Density-matrix bounds for HSiSi as the Si2–H bond stretches, (7e, 7o)

The model geometry is linear, with these bond lengths in Å: Si1–Si2 2.13; Si2–H 1.50. From there Si2–H is set to r = 1.3, 1.5, 1.8, 2.2, 2.5, 3 and 3.7 Å, the pieces moving rigidly. At each point H is the Coulomb Hamiltonian of 7 electrons in the 7 natural orbitals of a ²B₁ CASSCF/cc-pVDZ solution, with 11 inner orbitals (7 a₁, 2 b₁, 2 b₂) kept full. This finite model is defined by its integrals in double precision, and its lower bounds say nothing about the continuum.

Orbitals at 1.5 Å (C2v labels; main atomic weights):
1 (a₁): σ(Si2–H); H 1s 46%, Si2 3p 35%
2 (a₁): σ on Si1; Si1 3s 58%, Si1 3p 31%
3 (b₂): π(Si1–Si2); Si2 3p 54%, Si1 3p 45%
4 (b₁): π(Si1–Si2); Si2 3p 61%, Si1 3p 38%
5 (b₂): π*(Si1–Si2); Si1 3p 55%, Si2 3p 45%
6 (b₁): π*(Si1–Si2); Si1 3p 59%, Si2 3p 34%
7 (a₁): σ*(Si2–H); H 1s 42%, Si2 3s 28%

E(r) is H's lowest doublet eigenvalue, in millihartree (mEh) from −578.315 hartree. The correlation energy will mean its depth below Φ, the high-spin determinant of these orbitals with most weight in that state. How do the lower bounds hold up along this path, and what do they prove about its shape?

Energy bounds are rounded outwards (lower ones down, upper ones up). The gaps and percentages that follow come from the printed numbers.

⟨H⟩ is linear in the one- and two-electron density matrices (the moments), so its minimum under conditions that every state obeys is a lower bound, here certified in interval arithmetic. The minimizing moments are called the optimum. With annihilators a, occupations n = a†a and their total N, ⟨B†B⟩ ≥ 0 for any linear combination B of monomials aa (D), a†a† (Q) or a†a (G). For aaa (T1) or a†aa (T2), the three-electron terms cancel in ⟨B†B + BB†⟩ ≥ 0. With S_z = S = 1/2, the sum rules are ⟨X(N↑ − 4)⟩ = ⟨X(N↓ − 3)⟩ = ⟨XS₊⟩ = 0 for X = 1 or a†a.

Full CI gives the trial state Ψ (²B₁), which is numerically exact, so the gaps below are the lower bounds' own slack.
r | natural occupations | weight of Φ | correlation energy | E ≤
1.3 Å | 1.98 1.94 1.90 0.99 0.10 0.06 0.02 | 0.91 | 57.5 | −42.036
1.5 Å | 1.97 1.94 1.91 0.99 0.10 0.06 0.04 | 0.90 | 60.8 | −60.290
1.8 Å | 1.95 1.93 1.91 0.98 0.10 0.07 0.05 | 0.89 | 69.6 | −44.818
2.2 Å | 1.94 1.90 1.83 0.98 0.19 0.10 0.05 | 0.83 | 89.8 | −9.640
2.5 Å | 1.94 1.90 1.68 0.97 0.34 0.11 0.06 | 0.75 | 112 | 9.67
3 Å | 1.93 1.90 1.38 0.97 0.65 0.11 0.06 | 0.56 | 158 | 24.01
3.7 Å | 1.92 1.90 1.15 0.97 0.89 0.11 0.06 | 0.40 | 209 | 27.84
At 3 Å and 3.7 Å, Φ is a poor reference. It may lie well above the Hartree–Fock determinant, which would make the relative gaps there look smaller.

Lower bounds, with each gap as a share of the correlation energy:
r | DQ | DQG | DQG+T1 | DQG+T1+T2
1.3 Å | −412 (643%) | −58.07 (28%) | −46.12 (7.1%) | −42.464 (0.74%)
1.5 Å | −458 (654%) | −77.93 (29%) | −64.94 (7.6%) | −60.823 (0.88%)
1.8 Å | −475 (618%) | −65.6 (30%) | −50.89 (8.7%) | −45.627 (1.2%)
2.2 Å | −459 (500%) | −33.3 (26%) | −18.39 (9.7%) | −11.055 (1.6%)
2.5 Å | −451 (411%) | −15.7 (23%) | −0.72 (9.3%) | 7.65 (1.8%)
3 Å | −442 (295%) | −3.1 (17%) | 12.08 (7.6%) | 21.40 (1.7%)
3.7 Å | −439 (223%) | 0.8 (13%) | 15.46 (5.9%) | 25.18 (1.3%)
mean seconds | 0.2 | 0.3 | 0.9 | 5.3

Next is the DQG optimum, uncertified. An eigenvalue is the least value of a condition's mean square over B with coefficients of norm 1 (– if above −10⁻⁵). At every point another doublet is so close that the optimum may resemble a mixture of states.
r | DQG gap | largest difference from Ψ's occupations | T1 eigenvalue | T2 eigenvalue | gap closed by T1
1.3 Å | 16.034 | 0.25 | −0.025 | −0.032 | 75%
1.5 Å | 17.64 | 0.28 | −0.028 | −0.036 | 74%
1.8 Å | 20.782 | 0.34 | −0.037 | −0.050 | 71%
2.2 Å | 23.66 | 0.40 | −0.051 | −0.069 | 63%
2.5 Å | 25.37 | 0.42 | −0.055 | −0.071 | 59%
3 Å | 27.11 | 0.44 | −0.066 | −0.066 | 56%
3.7 Å | 27.04 | 0.44 | −0.065 | −0.068 | 54%

At 1.5 Å, Ψ has the leading weights |2221000⟩ 0.902, |2201200⟩ 0.033, |2210110⟩ 0.014 (digits are occupations of that point's natural orbitals, in order). The DQG optimum violates T2, for example on orbitals 3, 4 [π(Si1–Si2)] and 5, 6 [π*(Si1–Si2)]. Take B₁ = a†₄↑a₃↓a₃↑ and B₂ = a†₆↑a₅↑a₃↓ (braces are anticommutators).
rounded mean of | Ψ | DQG
{B₁†, B₁} = n₃↑n₃↓(1−n₄↑) + (1−n₃↑)(1−n₃↓)n₄↑ = n₄↑ + n₃↑n₃↓ − n₃↑n₄↑ − n₃↓n₄↑ | 0.039 | 0.046
{B₂†, B₂} = n₃↓n₅↑(1−n₆↑) + (1−n₃↓)(1−n₅↑)n₆↑ | 0.016 | 0.000
{B₁†, B₂} = −[n₃↓ + (1−n₃↓)]a†₃↑a†₆↑a₅↑a₄↑ = −a†₃↑a†₆↑a₅↑a₄↑ | 0.020 | 0.032
In the last column B₂ has a mean square of about zero, which by Cauchy–Schwarz leaves no room for such a cross term. For B = B₁ − 2B₂, ⟨B†B + BB†⟩ = 0.046 + 4×0.000 − 4×0.032 = −0.082, against 0.023 in Ψ. Alone, this 2×2 block gives E ≥ −77.74, closing 1.1% of the gap.

That optimum also violates T1, for example on orbitals 3 [π(Si1–Si2)] and 5 [π*(Si1–Si2)]. For B = a₅↑a₃↓a₃↑, {B†, B} = n₃↑n₃↓n₅↑ + (1−n₃↑)(1−n₃↓)(1−n₅↑) = 1 − n₃↑ − n₃↓ − n₅↑ + n₃↑n₃↓ + n₃↑n₅↑ + n₃↓n₅↑ has the mean 0.005 in Ψ, but −0.013 in that optimum. Alone, this inequality gives E ≥ −77.88, closing 0.3% of the gap.

At 3 Å, where the DQG gap is largest in mEh, Ψ has the leading weights |2221000⟩ 0.557, |2201200⟩ 0.222, |2211100⟩ 0.116. The DQG optimum violates T1, for example on orbitals 2 [π(Si1–Si2)] and 6 [π*(Si1–Si2)]. For B = a₆↑a₂↓a₂↑, {B†, B} = n₂↑n₂↓n₆↑ + (1−n₂↑)(1−n₂↓)(1−n₆↑) = 1 − n₂↑ − n₂↓ − n₆↑ + n₂↑n₂↓ + n₂↑n₆↑ + n₂↓n₆↑ has the mean 0.005 in Ψ, but −0.040 in that optimum. Alone, this inequality gives E ≥ −2.7, closing 1.5% of the gap.

That optimum also violates T2, for example on orbitals 2 [π(Si1–Si2)], 3 [σ(Si1–Si2, Si2–H)], 5 [σ*(Si2–H)] and 6 [π*(Si1–Si2)]. Take B₁ = a†₃↓a₆↑a₂↓ and B₂ = a†₅↑a₆↑a₂↑.
rounded mean of | Ψ | DQG
{B₁†, B₁} = n₂↓(1−n₃↓)n₆↑ + (1−n₂↓)n₃↓(1−n₆↑) = n₃↓ − n₂↓n₃↓ + n₂↓n₆↑ − n₃↓n₆↑ | 0.015 | 0.290
{B₂†, B₂} = n₂↑(1−n₅↑)n₆↑ + (1−n₂↑)n₅↑(1−n₆↑) | 0.007 | 0.031
{B₁†, B₂} = −[n₆↑ + (1−n₆↑)]a†₂↓a†₅↑a₃↓a₂↑ = −a†₂↓a†₅↑a₃↓a₂↑ | 0.001 | 0.140
In the last column the cross term's size exceeds the Cauchy–Schwarz limit √(0.290×0.031) = 0.095. For B = B₁ − 2B₂, ⟨B†B + BB†⟩ = 0.290 + 4×0.031 − 4×0.140 = −0.146, against 0.039 in Ψ. Alone, this 2×2 block gains next to nothing.

At 3.7 Å, Ψ has the leading weights |2221000⟩ 0.399, |2201200⟩ 0.279, |2211100⟩ 0.214. The DQG optimum violates T1, for example on orbitals 2 [π(Si1–Si2)] and 6 [π*(Si1–Si2)]. For B = a₆↑a₂↓a₂↑, {B†, B} = n₂↑n₂↓n₆↑ + (1−n₂↑)(1−n₂↓)(1−n₆↑) = 1 − n₂↑ − n₂↓ − n₆↑ + n₂↑n₂↓ + n₂↑n₆↑ + n₂↓n₆↑ has the mean 0.005 in Ψ, but −0.039 in that optimum. Alone, this inequality, the better of two tried, gives E ≥ 1.3, closing 1.8% of the gap.

One point's lower bound and another's upper bound enclose E(3.7 Å) − E(1.5 Å), which the trial energies put at 88.13.
conditions | at least | at most | width over that
DQG | 0.8 − (−60.290) = 61.09 | 27.84 − (−77.93) = 105.77 | 51%
DQG+T1 | 15.46 − (−60.290) = 75.75 | 27.84 − (−64.94) = 92.78 | 19%
DQG+T1+T2 | 25.18 − (−60.290) = 85.47 | 27.84 − (−60.823) = 88.663 | 3.6%
DQG+T1 proves that 1.5 Å is the lowest of these points in this orbital space, whereas DQG cannot rule out 1.8 Å.